Ground-state bootstrap of coupled anharmonic modes

On the whole of ℝ³, with ħ = 1, H = p_x² + 0.5p_y² + 0.5p_z² + V and
  V = −x² + 0.5x⁴ + y² + 0.1y⁴ − 0.5z² + 0.1z⁴ + 0.5x²z² − 2xy.
Bound the ground energy E₀ on both sides.

Bounds, including derived ones, are rounded outwards (lower ones down, upper ones up). Widths, growth factors and percentages come from the printed numbers, and keep two significant digits.

The ground state is invariant under z → −z and (x, y) → (−x, −y). The partial derivatives of V are
  V_x = 2x³ + xz² − 2x − 2y
  V_y = 0.4y³ − 2x + 2y
  V_z = x²z + 0.4z³ − z
Stationarity, ⟨[H, O]⟩ = 0, gives
  O = xp_x: ⟨p_x²⟩ = ⟨x⁴⟩ + 0.5⟨x²z²⟩ − ⟨x²⟩ − ⟨xy⟩
  O = yp_y: ⟨p_y²⟩ = 0.4⟨y⁴⟩ − 2⟨xy⟩ + 2⟨y²⟩
  O = zp_z: ⟨p_z²⟩ = ⟨x²z²⟩ + 0.4⟨z⁴⟩ − ⟨z²⟩
  O = 0.5xp_y − yp_x: −2⟨x³y⟩ + 0.2⟨xy³⟩ − ⟨xyz²⟩ − ⟨x²⟩ + 3⟨xy⟩ + 2⟨y²⟩ = 0
So E₀ = ⟨ε⟩, with ε = 1.5x⁴ + 1.5x²z² + 0.3y⁴ + 0.3z⁴ − 2x² − 4xy + 2y² − z².

Every state has ⟨O†O⟩ ≥ 0, and the ground state also has ⟨O†[H, O]⟩ ≥ 0, as O cannot lower its energy. For O = ∂_x + W, with a polynomial W, these are ⟨P⟩ ≥ 0 and ⟨N⟩ ≥ 0, where
  P = 0.5xV_x + W² − W_x, N = ½V_xx − 2WV_x + W_x² + 0.5W_y² + 0.5W_z², and likewise in the other variables, with their own ⟨p²⟩ from above as the first term of P.

From below:
  O = ∂_x + 0.8x − 0.7y: P₁ = x⁴ + 0.5x²z² − 0.36x² − 2.12xy + 0.49y² − 0.8
  O = ∂_y − 0.7x + 1.2y: P₂ = 0.4y⁴ + 0.49x² − 3.68xy + 3.44y² − 1.2
  O = ∂_z + 0.8z: P₃ = x²z² + 0.4z⁴ − 0.36z² − 0.8
  ε − P₁ − 0.5P₂ − 0.5P₃ = 0.5x⁴ + 0.5x²z² + 0.1y⁴ + 0.1z⁴ − 1.885x² − 0.04xy − 0.21y² − 0.82z² + 1.8
This equals −0.18 + 0.07x²z² + vᵀGv, where the positive pivots of G's Gaussian elimination show that it is a sum of squares:
  v = (z², y², xy, x², 1), G = [0.1, 0, 0, 0.215, −0.41; 0, 0.1, 0, −0.01, −0.105; 0, 0, 0.02, 0, −0.02; 0.215, −0.01, 0, 0.5, −0.9425; −0.41, −0.105, −0.02, −0.9425, 1.98], pivots ≈ 0.10, 0.10, 0.020, 0.037, 0.030
Hence E₀ ≥ −0.18.

From above:
  O = ∂_x + 1.44x − 0.214y: N₄ = −5.76x⁴ + 0.856x³y − 2.88x²z² + 0.428xyz² + 8.76x² + 4.904xy − 0.856y² + 0.5z² + 1.096498
  O = ∂_y − 0.214x + 1.65y: N₅ = 0.1712xy³ − 1.32y⁴ − 0.856x² + 7.456xy − 6y² + 2.407046
  O = ∂_z + 1.64z: N₆ = −3.28x²z² − 1.312z⁴ + 0.5x² + 3.88z² + 0.8448
  −ε − 0.31N₄ − 0.29N₅ − 0.24N₆ = 0.2856x⁴ − 0.26536x³y + 0.18x²z² − 0.049648xy³ − 0.13268xyz² + 0.0828y⁴ + 0.01488z⁴ − 0.58736x² + 0.31752xy + 0.00536y² − 0.0862z² − 1.24070972
This equals −1.6 + Σ vᵀGv:
  v = (z², y², xy, x², 1), G = [0.01488, −0.02, −0.01634, 0.05, −0.0431; −0.02, 0.0828, −0.024824, −0.05, 0.00268; −0.01634, −0.024824, 0.1, −0.13268, 0.15876; 0.05, −0.05, −0.13268, 0.2856, −0.29368; −0.0431, 0.00268, 0.15876, −0.29368, 0.35929028], pivots ≈ 0.015, 0.056, 0.043, 0.019, 0.013
  v = (yz, xz), G = [0.04, −0.05; −0.05, 0.08], pivots ≈ 0.040, 0.018
Hence E₀ ≤ 1.6.

Give weight 1 to x, y and z and weight 2 to each momentum. Both conditions, for all O up to a total weight, and stationarity, for products of two such O, form a semidefinite program in the moments. Its least and greatest ⟨H⟩ bound E₀, and its duals are checked exactly. The width between the bounds is relative to the zero-point energy, E₀ − min V ≈ 2.67.

constraints | free moments | lower | upper | width | seconds
⟨V⟩ with position moments only | 13 | −1.7756 | none | — | 0.03
weight 2, without ⟨O†[H, O]⟩ ≥ 0 | 12 | −0.11 | none | — | 0.05
weight 2 (13 operators) | 12 | −0.11 | 1.30 | 0.53 | 0.07
weight 3 (32 operators) | 32 | 0.859 | 1.15 | 0.11 | 0.2
weight 4 (71 operators) | 65 | 0.89178 | 0.905 | 0.0050 | 1
weight 5 (140 operators) | 129 | 0.8921444 | 0.892171 | 1.0×10⁻⁵ | 9
weight 6 (259 operators) | 225 | 0.89214915 | 0.89214925 | 3.7×10⁻⁸ | 86

Trial states give E₀ ≤ 1.21 (Hartree product) and E₀ ≤ 0.89214933 (24 oscillator states a variable). The bootstrap's upper bound passes the first at weight 3.

With constraints left out at weight 4, each bound's distance from the opposite end of the best interval, [0.89214915, 0.89214925], grows by the factor in brackets:

restriction | lower | upper
no product of two momenta | 0.8896 (×6.9) | 0.928 (×2.8)
no O above weight 2 mixes three variables | 0.89171 (×1.2) | 0.908 (×1.2)
⟨O†O⟩ only without momenta | 0.57 (×870) | 1.00 (×8.4)
⟨O†O⟩ only to weight 3 | 0.880 (×33) | 1.00 (×8.4)
no O of weight 4 acts on x | 0.874 (×49) | 1.07 (×14)

The same constraints bound other means. The further columns are uncertified.

mean of | certified at weight 4 | a loose optimum at weight 2, without ⟨O†[H, O]⟩ ≥ 0 | Hartree product state
x² | [0.808, 0.825] | 1.605 | 0.68
y² | [0.565, 0.579] | 1.08 | 0.43
z² | [0.750, 0.766] | 0.61 | 0.76
xy | [0.393, 0.410] | 1.02 | 0.14
y²z² | [0.389, 0.400] | 0.65 | 0.33
x²z² | [0.496, 0.511] | 0 within 10⁻⁴ | 0.51
x⁴ | [1.499, 1.539] | 3.012 | 1.09
p_x² | [0.547, 0.559] | 0.39 | 0.53

The loose optimum has ⟨x⁴⟩/⟨x²⟩² = 1.17, while the true ratio is in [2.20, 2.36]. O = 0.65x + y − 0.03x³ − 0.03x²y − 0.08xy² has zero mean, ⟨O[H, O]⟩ ≤ 0.704 and ⟨O²⟩ ≥ 1.1314, so E₁ − E₀ ≤ 0.623 (diagonalization gives 0.601). A Gaussian with variances 0.52, 0.32 and 0.76 gives E₀ ≤ 1.264, above the best upper bound by 14% of the zero-point energy.